The saturation field of a spin-½ Heisenberg strip with three sites and seven squares per cell

Each cell n ∈ ℤ has spins aₙ, bₙ and cₙ of length ½ (ħ = 1), and

H = H₀ − h Sᶻ_total, with H₀ = Σₙ [aₙ·bₙ + bₙ·cₙ₊₁ − 0.75 (aₙ·cₙ + cₙ·aₙ₊₂) + aₙ·aₙ₊₁ + cₙ·cₙ₊₁].

Bracket h_sat, the least h at which the polarized state is a ground state.

Upper bounds are rounded up, after adding a tiny safety margin.

The polarized state has ⟨H₀⟩ = 4 × 1/4 − 2 × 0.75 × 1/4 = 0.625 per cell. A magnon (one spin lowered by a step) of momentum k costs an eigenvalue of h + T, where the Hermitian matrix T has

T_aa = −0.75 + cos k, T_bb = −1, T_cc = −0.75 + cos k, T_ab = 0.5, T_ac = −0.375 (1 + e^(−2ik)), T_bc = 0.5 e^(ik).

With u = cos k, det(h + T) = h³ + 2uh² − 2.5h² + 0.4375u²h − 3.5uh + 1.5625h − 0.75u³ − 0.4375u² + 1.375u − 0.1875. This is h(h + 1)(h − 1.5) at k = 0 and (h − 2.5)(h² − 2h + 0.5) at k = π. Over all k, the largest root in h occurs at k = π. Below it a magnon lowers the energy, so h_sat ≥ h₁ = 2.5, where det(h + T) = −0.75(u + 1)(u² − 1.875u − 119/24).

For each spin let ν = ½ − Sᶻ and β = S⁺. Then, summing the quadratic form over sites, H = const + β†(h + T)β + V, with

V = Σₙ [ν(aₙ)ν(bₙ) + ν(bₙ)ν(cₙ₊₁) − 0.75 [ν(aₙ)ν(cₙ) + ν(cₙ)ν(aₙ₊₂)] + ν(aₙ)ν(aₙ₊₁) + ν(cₙ)ν(cₙ₊₁)].

Magnons attract through ν(aₙ)ν(cₙ) and ν(cₙ)ν(aₙ₊₂), so h₁ might not suffice.

From above, H is the sum of the translates of

K = a₂·b₂ + b₁·c₂ − (3/4) (a₂·c₂ + c₁·a₃) + a₂·a₃ + c₁·c₂ − h[(1/2) (aᶻ₂ + aᶻ₃ + bᶻ₁ + bᶻ₂ + cᶻ₁ + cᶻ₂)],

whose polarized state lies below all its states with 1, 2, 3 and 4 magnons beyond h ≈ 3.00000, 2.820, 1.880 and 1.410 respectively (no larger number needs more than the highest of these), so h_sat ≤ 3.00001. Adding to K the best terms that cancel between translates gives 2.50001.

So 2.5 ≤ h_sat ≤ 2.50001, which is within 0.00001 of h₁. The upper bound comes from K with the best terms added, by a separate certificate that is not printed.

With coupling g on aₙ·cₙ + cₙ·aₙ₊₂, the cluster b₁…c₃ confirms each h₁ as h_sat to 0.00001:

g | h₁ | reached at
each of −0.375, −1.125, −1.5, −2.25 and −3 | 2.5 | k = π